Freezing one spin at a time: a lower bound for an open chain of 13 sites in the attractive Hubbard model

The 13 sites have one orbital each, and the 12 bonds are 1–2–…–13. The Hamiltonian is H = −t Σ hᵢⱼ + U Σ nᵢ↑nᵢ↓, where hᵢⱼ = Σσ (c†ᵢσ cⱼσ + h.c.) hops along a bond. Here t = 1 and U = −2, so energies are in units of t.

We bound E₀, the lowest energy of this finite lattice model with 12 electrons, from below using only 13×13 matrices.

Bounds are rounded outwards (lower ones down, upper ones up), unless marked “about”. Gaps and percentages come from the printed numbers.

The one-electron levels are ±1.950, ±1.802, ±1.564, ±1.247, ±0.868, ±0.445 and 0, so 12 free electrons close a shell below a gap of 0.445. Minimizing the one-body part and the interaction separately gives about −27.75. From above, the best determinant found gives −21.517 and a matrix-product state of bond dimension 200 gives E₀ ≤ −22.367, a correlation energy of 0.850.

Every multiplet has a state with six electrons of each spin. Write H = H↑ + H↓, where H↑ has the up spins' one-body terms and half of the interaction. The down electrons don't move in H↑ (a Falicov–Kimball model), so its minimum is found by freezing them on six sites, lowering those by 1, and filling the lowest six levels. H↓ has the same minimum. There are 1,716 patterns, in 868 symmetry classes, and all were bounded in interval arithmetic in 0.04 s. These are the lowest eight and the highest two. A bond is cut if just one of its ends holds a frozen electron.

frozen on | equivalent patterns | bonds cut | moving electrons there | energy ≥
{2, 4, 6, 8, 10, 12} | 1 | 12 | 4.22 | −11.5390
{1, 4, 6, 8, 10, 12} | 2 | 11 | 4.11 | −11.4302
{1, 3, 6, 8, 10, 12} | 2 | 11 | 4.11 | −11.3948
{1, 3, 5, 8, 10, 12} | 2 | 11 | 4.13 | −11.3793
{2, 3, 6, 8, 10, 12} | 2 | 10 | 4.02 | −11.3760
{1, 3, 5, 7, 10, 12} | 2 | 11 | 4.15 | −11.3663
{2, 4, 5, 8, 10, 12} | 2 | 10 | 4.00 | −11.3650
{2, 4, 6, 7, 10, 12} | 2 | 10 | 4.00 | −11.3605
{1, 2, 5, 6, 12, 13} | 2 | 4 | 3.30 | −10.9079
{1, 2, 3, 4, 12, 13} | 2 | 2 | 3.29 | −10.8962

With {2, 4, 6, 8, 10, 12} frozen, the filled levels are −2.513, −2.370, −2.142, −1.843, −1.502 and −1.169, and the next is 0.000. No pattern cuts more than its 12 bonds. Before rounding, the filled levels add up to the table's first energy, so E₀ ≥ 2×(−11.5390) = −23.0780. That closes 87% of the distance from −27.75 to the upper bound and leaves 84% of the correlation energy.

Nothing yet makes the frozen and the moving electrons share one density, as the two spins do at Sᶻ = 0 in any multiplet. Adding Σ wᵢ(nᵢ↑ − nᵢ↓) to H↑ and subtracting it from H↓ leaves H unchanged, and keeps the halves mirror images. A moving electron now pays wᵢ and a frozen one −wᵢ. The table gives mean densities per spin and site for the pattern above, each rounded on its own, and tuned values of w, with w₁ = 0.

equivalent sites | frozen | moving | trial state | w
1, 13 | 0 | 0.21 | 0.39 | 0
2, 12 | 1 | 0.69 | 0.54 | −0.17
3, 11 | 0 | 0.26 | 0.39 | −0.03
4, 10 | 1 | 0.71 | 0.55 | −0.1
5, 9 | 0 | 0.28 | 0.39 | −0.05
6, 8 | 1 | 0.71 | 0.55 | −0.09
7 | 0 | 0.28 | 0.39 | −0.06

lowest patterns now | bonds cut | filled levels' sum ≥ | Σw over the pattern | energy ≥
{2, 4, 6, 8, 10, 12} | 12 | −12.1076 | −0.72 | −11.3876
{1, 3, 5, 7, 9, 12} | 11 | −11.7475 | −0.36 | −11.3875
{1, 3, 5, 7, 10, 12} | 11 | −11.7966 | −0.41 | −11.3866
{1, 3, 5, 8, 10, 12} | 11 | −11.8246 | −0.44 | −11.3846
{1, 3, 5, 7, 9, 11} | 11 | −11.6042 | −0.22 | −11.3842
{1, 4, 6, 8, 10, 12} | 11 | −11.9319 | −0.55 | −11.3819

So E₀ ≥ 2×(−11.3876) = −22.7752, and the gap shrinks by 43%, to 48% of the correlation energy. For other U and electron numbers N the same steps give:

U | N | a lowest pattern at w = 0 | bonds cut | E₀ ≥ | with tuned w | E₀ ≤ (determinant)
−4 | 12 | {2, 4, 6, 8, 10, 12} | 12 | −32.251 | −31.930 | −29.656
0.5 | 12 | {1, 3, 5, 9, 11, 13} | 10 | −14.549 | −14.467 | −14.359
2 | 12 | {1, 3, 5, 9, 11, 13} | 10 | −11.803 | −11.507 | −10.233
4 | 12 | {1, 3, 5, 9, 11, 13} | 10 | −9.458 | −9.058 | −6.483
8 | 12 | {1, 3, 5, 9, 11, 13} | 10 | −6.985 | −6.647 | −3.912
16 | 12 | {1, 3, 4, 6, 11, 13} | 8 | −5.110 | −4.916 | −2.740
−2 | 6 | {3, 7, 11} | 6 | −13.116 | −12.974 | −12.204
−2 | 8 | {2, 5, 8, 11} | 8 | −16.936 | −16.759 | −15.774
−2 | 10 | {2, 4, 7, 9, 12} | 10 | −20.272 | −20.004 | −18.917
−2 | 14 | {1, 3, 5, 7, 9, 11, 13} | 12 | −25.078 | −24.776 | −23.517
−2 | 16 | {1, 3, 4, 6, 8, 9, 11, 13} | 10 | −26.272 | −26.004 | −24.917
−2 | 18 | {1, 2, 4, 5, 7, 8, 10, 11, 13} | 8 | −26.936 | −26.759 | −25.774